Relaxation rate of a facilitated spin chain with additive rates

In equilibrium the sites of an infinite chain independently hold 0 or 1, with probabilities 1/2 and 1/2. Site i is redrawn at a rate equal to the number of the sets {i + 2} and {i + 1, i + 3} that hold only 1's. Bound the generator's gap Δ.

All bounds are rounded outwards (lower ones down, upper ones up). The percentage width comes from the printed bounds.

Minus the generator is H = Σhᵢ, where hᵢ = g(1 − average over site i), and the rate g depends on the context, which is written with a dot for that site. A site with 111 on its right is always mobile, so that string can spread to free any site, and only constants are invariant.

On 2 free sites (in parentheses) between fixed ones, the nonzero blocks of H are
(00,01,10,11)010 (and 1 more with this spectrum): [[1,−1,0,0], [−1,2,0,−1], [0,0,1,−1], [0,−1,−1,2]]/2, characteristic polynomial x(x − 1)(2x² − 4x + 1), eigenvalues 0, (2 − √2)/2, 1, (2 + √2)/2
(00,10)100 (and 1 more with this spectrum): [[1,−1], [−1,1]]/2, eigenvalues 0, 1
(00,01,10,11)101: [[2,−1,−1,0], [−1,2,0,−1], [−1,0,2,−1], [0,−1,−1,2]]/2, eigenvalues 0, 1 (×2), 2
(00,01,10,11)110: [[2,−1,−1,0], [−1,3,0,−2], [−1,0,2,−1], [0,−2,−1,3]]/2, characteristic polynomial x(x − 1)(2x² − 8x + 7), eigenvalues 0, 1, (4 − √2)/2, (4 + √2)/2
(00,01,10,11)111: [[3,−2,−1,0], [−2,4,0,−2], [−1,0,3,−2], [0,−2,−2,4]]/2, characteristic polynomial x(x − 2)(x² − 5x + 5), eigenvalues 0, (5 − √5)/2, 2, (5 + √5)/2

On 3 free sites, the slowest blocks of H are
(000,001,010,011,100,101,110,111)010 (and 1 more with this spectrum): [[1,−1,0,0,0,0,0,0], [−1,3,0,−1,0,−1,0,0], [0,0,1,−1,0,0,0,0], [0,−1,−1,3,0,0,0,−1], [0,0,0,0,1,−1,0,0], [0,−1,0,0,−1,3,0,−1], [0,0,0,0,0,0,1,−1], [0,0,0,−1,0,−1,−1,3]]/2, characteristic polynomial x(x − 1)(2x² − 4x + 1)²(x² − 3x + 1), eigenvalues 0, (2 − √2)/2 (×2), (3 − √5)/2, 1, (2 + √2)/2 (×2), …
(000,010,100,110)100: [[1,−1,0,0], [−1,2,0,−1], [0,0,1,−1], [0,−1,−1,2]]/2, characteristic polynomial x(x − 1)(2x² − 4x + 1), eigenvalues 0, (2 − √2)/2, 1, (2 + √2)/2
(000,001,010,011,100,101,110,111)101: [[2,−1,−1,0,0,0,0,0], [−1,3,0,−1,0,−1,0,0], [−1,0,3,−1,0,0,−1,0], [0,−1,−1,4,0,0,0,−2], [0,0,0,0,2,−1,−1,0], [0,−1,0,0,−1,3,0,−1], [0,0,−1,0,−1,0,3,−1], [0,0,0,−2,0,−1,−1,4]]/2, characteristic polynomial x(x − 1)²(x − 2)³(x² − 4x + 2), eigenvalues 0, 2 − √2, 1 (×2), 2 (×3), 2 + √2

Upper bounds. A test function Σₓe^(ikx)uₓ gives Δ ≤ f/S, its Dirichlet form over its variance, per site. Below, [w] is 1 where the string w occurs and 0 elsewhere. For u = [000000] at k = 0, f sums probability × rate × |change|² over one direction of each move that contributes: 00000(1→0)01 1/256 × 1/2 × 4; 00000(1→0)101 1/512 × 1/2 × 1; 00000(1→0)110 1/512 × 1/2 × 1; 00000(1→0)111 1/512 × 1 × 1; 10000(1→0)01 1/256 × 1/2 × 1. S is the Fourier sum of the covariances at all distances. The best few distinct bounds from each length of string, with k the best multiple of π/2 or π/3 for each u:
u | mean | covariance at distance 0, 1, … | k | S | f | Δ ≤
[0] | 1/2 | 1/4 | 0 | 1/4 | 3/16 | 3/4
[00] | 1/4 | 3/16, 1/16 | 0 | 5/16 | 7/32 | 7/10
[01] | 1/4 | 3/16, −1/16 | π | 5/16 | 11/32 | 11/10
[000] | 1/8 | 7/64, 3/64, 1/64 | 0 | 15/64 | 7/64 | 7/15
[100] | 1/8 | 7/64, −1/64, −1/64 | π/2 | 9/64 | 5/64 | 5/9
[0000] | 1/16 | 15/256, 7/256, 3/256, 1/256 | 0 | 37/256 | 7/128 | 14/37
[00000] | 1/32 | 31/1024, 15/1024, 7/1024, 3/1024, … | 0 | 83/1024 | 7/256 | 28/83
[000000] | 1/64 | 63/4096, 31/4096, 15/4096, 7/4096, … | 0 | 177/4096 | 7/512 | 56/177
Optimizing u on 2, 3, 7, 9 sites (2, 4, 64, 256 parameters, 0.3 s) gives Δ ≤ 0.675, 0.403, 0.239, 0.213.

Lower bounds. Let εₘ be the least nonzero level of m consecutive terms with the worst fixed boundary. Terms more than 3 apart commute, so their products are ≥ 0, and ‖h‖ ≤ 2. Squaring the block and adding its translates, as Knabe did, then gives Δ ≥ (mεₘ − 3² × 2)/(m − 3), which no length below makes positive. More flexibly, a semidefinite program makes Σᵢⱼhᵢhⱼ/(m − |i − j|) − γΣhᵢ/m + Y⊗1 − 1⊗Y ≥ 0 on the block, where Y acts on the excited states of m − 1 terms, within each class of strings that they connect. Over all translates Y cancels and only distant products are missing, so H² ≥ γH and Δ ≥ γ.
m | largest matrix | εₘ ≥ | that boundary | unknowns in Y | γ | seconds
4 | 16 | 0.2306 | …010 | 156 | fails (≈ −0.079) | 0.05
5 | 32 | 0.2200 | …010 | 684 | 0.0608 | 0.2
6 | 64 | 0.2046 | …010 | 2860 | 0.120 | 5
7 | 128 | 0.1959 | …010 | – | not run | 0.05
8 | 256 | 0.1888 | …010 | – | not run | 0.2

What mattered at m = 5. Each version of that inequality is limited by a worst block state (uncertified), whose products at distance 0, 1, … add up to about the best γ, in units of its energy. With Y = 0 it has 10, 21, 4, 26, 39% of its energy on successive terms (averaged over degenerate states), whereas Y forces equal shares.
version | % of its energy in the leading contexts | products by distance | γ
Y = 0 | ·010: 40, ·101: 35, ·011: 21, ·111: 3, the rest: 1 | 1.029, −0.171, −0.011, −1.329, ≈0 | none
no products beyond distance 3 | ·010: 36, ·011: 24, ·101: 21, ·111: 11, the rest: 8 | 1.108, −0.208, −0.827, −0.117 | none
full | ·010: 38, ·011: 23, ·101: 20, ·111: 10, the rest: 9 | 1.0996, −0.2147, −0.7344, −0.1263, 0.0366 | 0.0608

So 0.120 ≤ Δ ≤ 0.213, a width of 44% of the upper bound.